A two-dimensional exciton with Rashba coupling in both bands

In effective atomic units, H = ½p² + ½(σ_xp_y − σ_yp_x) − 0.4(τ_xp_y − τ_yp_x) − 1/r describes the relative motion at zero total momentum, with Pauli matrices σ and τ for the two carriers and no exchange. Enclose E, the lowest level with J_z = L_z + (σ_z + τ_z)/2 = 1, in the 2D continuum.

Bounds are rounded outwards (lower ones down, upper ones up), and each ε up to which W ≥ 0 is proved is rounded down. Gaps and percentages come from the printed numbers.

Without the attraction, H₀ has the lowest band ½p² − √((0.9p_y)² + (0.9p_x)²). Its minimum is at |p| = 0.9, where the energy is E₀ = −0.9²/2 = −0.405.

Absorbing the coupling into a matrix gauge field costs at most (0.81 + 0.81)/2, so the diamagnetic inequality gives E ≥ −2 − 0.81 = −2.81. Giving 0.34p² to the attraction puts its lowest level in this sector, n = 1/2, at −2/0.68. Then the band of H₀ − 0.34p² starts at −0.9²/0.64 = −81/64. Together, E ≥ −4.207. From above, the trial function e^(−λr) with n, m, spin = 1/2, 0, ↑↑ has ⟨H⟩ = 0.5λ² − 2λ, and λ = 2 gives E ≤ −2.

To prove E ≥ ε, show that H − ε has no negative eigenvalue. For a share t of the kinetic energy, write H − ε = [t(p² + λ²)/2 − 1/r] + W. The bracket is diagonal in the Sturmians, which are Coulomb functions with the common exponent λ and ⟨1/r⟩ = 1. Its entries are tλn − 1, with n = radial nodes + |m| + ½, so only the first few are negative. If W ≥ 0, then W ≥ WP(PWP)⁻¹PW for any projector P (Aronszajn), and with P on a few Sturmians that leaves a finite matrix. For one function φ, with w = ⟨s, Wφ⟩ on each Sturmian s, the determinant changes sign, so that one negative eigenvalue is lifted, if ⟨φ, Wφ⟩ + Σw²/(tλn − 1) < 0. Sturmians left out of a table have w = 0.

Take t = 0.62, λ = 2.2 and ε = −2.59. Then the band of H₀ − 0.31p² starts at −0.9²/0.76 = −81/76. That is at least ε + tλ²/2 = −1.0896, so W ≥ 0. For the single Sturmian φ with n, m, spin = 1/2, 0, ↑↑,
  Wφ = [0.418/r + 0.17 + ½(σ_xp_y − σ_yp_x) − 0.4(τ_xp_y − τ_yp_x)]φ.
The table has each operator's element between s and φ at λ = 1. By scaling, w is their sum with the weights 0.17/2.2 ≈ 0.077273, 0.5 and −0.4, plus 0.418 for s = φ.
s (n, m, spin) | overlap | σ_xp_y − σ_yp_x | τ_xp_y − τ_yp_x | w | tλn − 1 | w²/(tλn − 1)
1/2, 0, ↑↑ | 1/2 | 0 | 0 | 0.4566 | −0.318 | −0.6556
3/2, 0, ↑↑ | −1/2 | 0 | 0 | −0.03864 | 1.046 | 0.0014
3/2, 1, ↑↓ | 0 | 0 | √2/2 | −0.2828 | 1.046 | 0.07646
3/2, 1, ↓↑ | 0 | √2/2 | 0 | 0.3536 | 1.046 | 0.1195
The last column and ⟨φ, Wφ⟩ = 0.4566 add up to −0.0016 < 0. That lifts the bracket's only negative entry, so E ≥ −2.59.

A mixture φ = Σ c·s does better, at t = 0.51, λ = 2.5 and ε = −2.45. Then the band of H₀ − 0.255p² starts at −0.9²/0.98 = −81/98. That covers ε + tλ²/2 = −0.85625. With ⟨X⟩ for ⟨s, Xφ⟩ at λ = 2.5,
  w = ⟨s, Wφ⟩ = 1.225·n·c − 0.675⟨1⟩ + 0.5⟨σ_xp_y − σ_yp_x⟩ − 0.4⟨τ_xp_y − τ_yp_x⟩.
s (n, m, spin) | c | ⟨1⟩ | ⟨σ_xp_y − σ_yp_x⟩ | ⟨τ_xp_y − τ_yp_x⟩ | w | tλn − 1 | w²/(tλn − 1)
1/2, 0, ↑↑ | 20 | 4.200 | −2.121 | 2.121 | 7.506 | −0.3625 | −155.4
3/2, 0, ↑↑ | −1 | −4.600 | 0 | 0 | 1.268 | 0.9125 | 1.762
3/2, 1, ↑↓ | 3 | 1.800 | −1.732 | 14.14 | −2.225 | 0.9125 | 5.425
3/2, 1, ↓↑ | −3 | −1.8000 | 14.142 | −1.7321 | 3.466 | 0.9125 | 13.17
5/2, 0, ↑↑ | 0 | 0.4000 | 2.121 | −2.121 | 1.639 | 2.1875 | 1.2
5/2, 1, ↑↓ | 0 | −1.039 | 0 | −1.225 | 1.191 | 2.1875 | 0.65
5/2, 1, ↓↑ | 0 | 1.039 | −1.225 | 0 | −1.314 | 2.1875 | 0.79
5/2, 2, ↓↓ | −1 | −1.000 | 5.196 | −5.196 | 2.289 | 2.1875 | 2.395
7/2, 1, ↑↓ | 0 | 0 | 0.7071 | 0 | 0.3536 | 3.4625 | 0.036
7/2, 1, ↓↑ | 0 | 0 | 0 | 0.7071 | −0.2828 | 3.4625 | 0.023
7/2, 2, ↓↓ | 0 | 0.4472 | 0 | 0 | −0.3019 | 3.4625 | 0.026
Here Σ cw = 129.5 and the last column sums to −129.9. Their total is negative, so E ≥ −2.45.

Now P takes all Sturmians with n ≤ N. The upper bound is Rayleigh–Ritz's in the same shells, with its own λ, and both are checked in interval arithmetic.
N | functions | λ | t | lower | upper | gap/binding | seconds, given λ
1/2 | 1 | 2.3 | 0.59 | −2.60 | −2.00 | 0.30 | 0.008
3/2 | 4 | 2.2 | 0.595 | −2.4415 | −2.377 | 0.032 | 0.009
5/2 | 8 | 2.2 | 0.59 | −2.43286 | −2.4307 | 0.0011 | 0.008
9/2 | 16 | 2.2 | 0.59 | −2.4323633 | −2.4323569 | 3.2e-6 | 0.008
13/2 | 24 | 2.2 | 0.59 | −2.432361856 | −2.432361838 | 8.9e-9 | 0.008
λ and t are only roughly tuned in each row, so a row can do worse than an earlier bound. The binding energy obeys 2.027361838 ≤ E₀ − E ≤ 2.027361856, and relative gaps use its lower end. The earlier lower bounds fall short of the best upper one by 19% (diamagnetic inequality), 88% (shared kinetic energy), 7.8% (one-function projection) and 0.87% (mixture).

Perturbation theory from −2 adds −0.41 (|m| = 1) at second order. Its total, −2.4100, is above the best upper bound by 1.1% of the binding energy.

At N = 5/2 and λ = 2.2, a small t leaves more Sturmians with tλn < 1, and a large t makes W ≥ 0 fail sooner:
t | 1/(tλ) | W ≥ 0 is proved up to ε = | lower
0.06 | 7.58 | −0.577 | none found
0.1 | 4.55 | −0.692 | none found
0.3 | 1.52 | −1.305 | −2.4375
0.59 | 0.770 | −2.416 | −2.43286
0.79 | 0.575 | −3.841 | −3.85

The best Ritz function's moments (uncertified), with the first trial's in brackets, are ⟨1/r⟩ ≈ 3.97 (4.00), ⟨r⟩ ≈ 0.506 (0.500), ⟨σ_xp_y − σ_yp_x⟩ ≈ −1.06 (0), ⟨τ_xp_y − τ_yp_x⟩ ≈ 0.927 (0), ⟨σ_z⟩ ≈ 0.819 (1.00) and ⟨σ·τ⟩ ≈ 0.475 (1.00). The weights of abs(m) = 0, 1 and 2 are 0.8545, 0.1323 and 0.0132.

Other levels, bounded the same way:
sector | level | lower | upper | level − E ≥ | ≤
J_z = 0, even mirror parity | 1 | −2.0100 | −2.0099 | 0.4223 | 0.4225
J_z = 0, odd mirror parity | 1 | −2.7277 | −2.7276 | −0.2954 | −0.2952
J_z = 2 | 1 | −0.8487 | −0.8486 | 1.5836 | 1.5838

Varying a factor on the coupling:
factor | E₀ | binding at least | at most
0.3 | −0.03645 | 2.0006 | 2.0007
0.7 | −0.1985 | 2.0085 | 2.0086
1 | −0.405 | 2.0273 | 2.0274
1.4 | −0.7938 | 2.0783 | 2.0786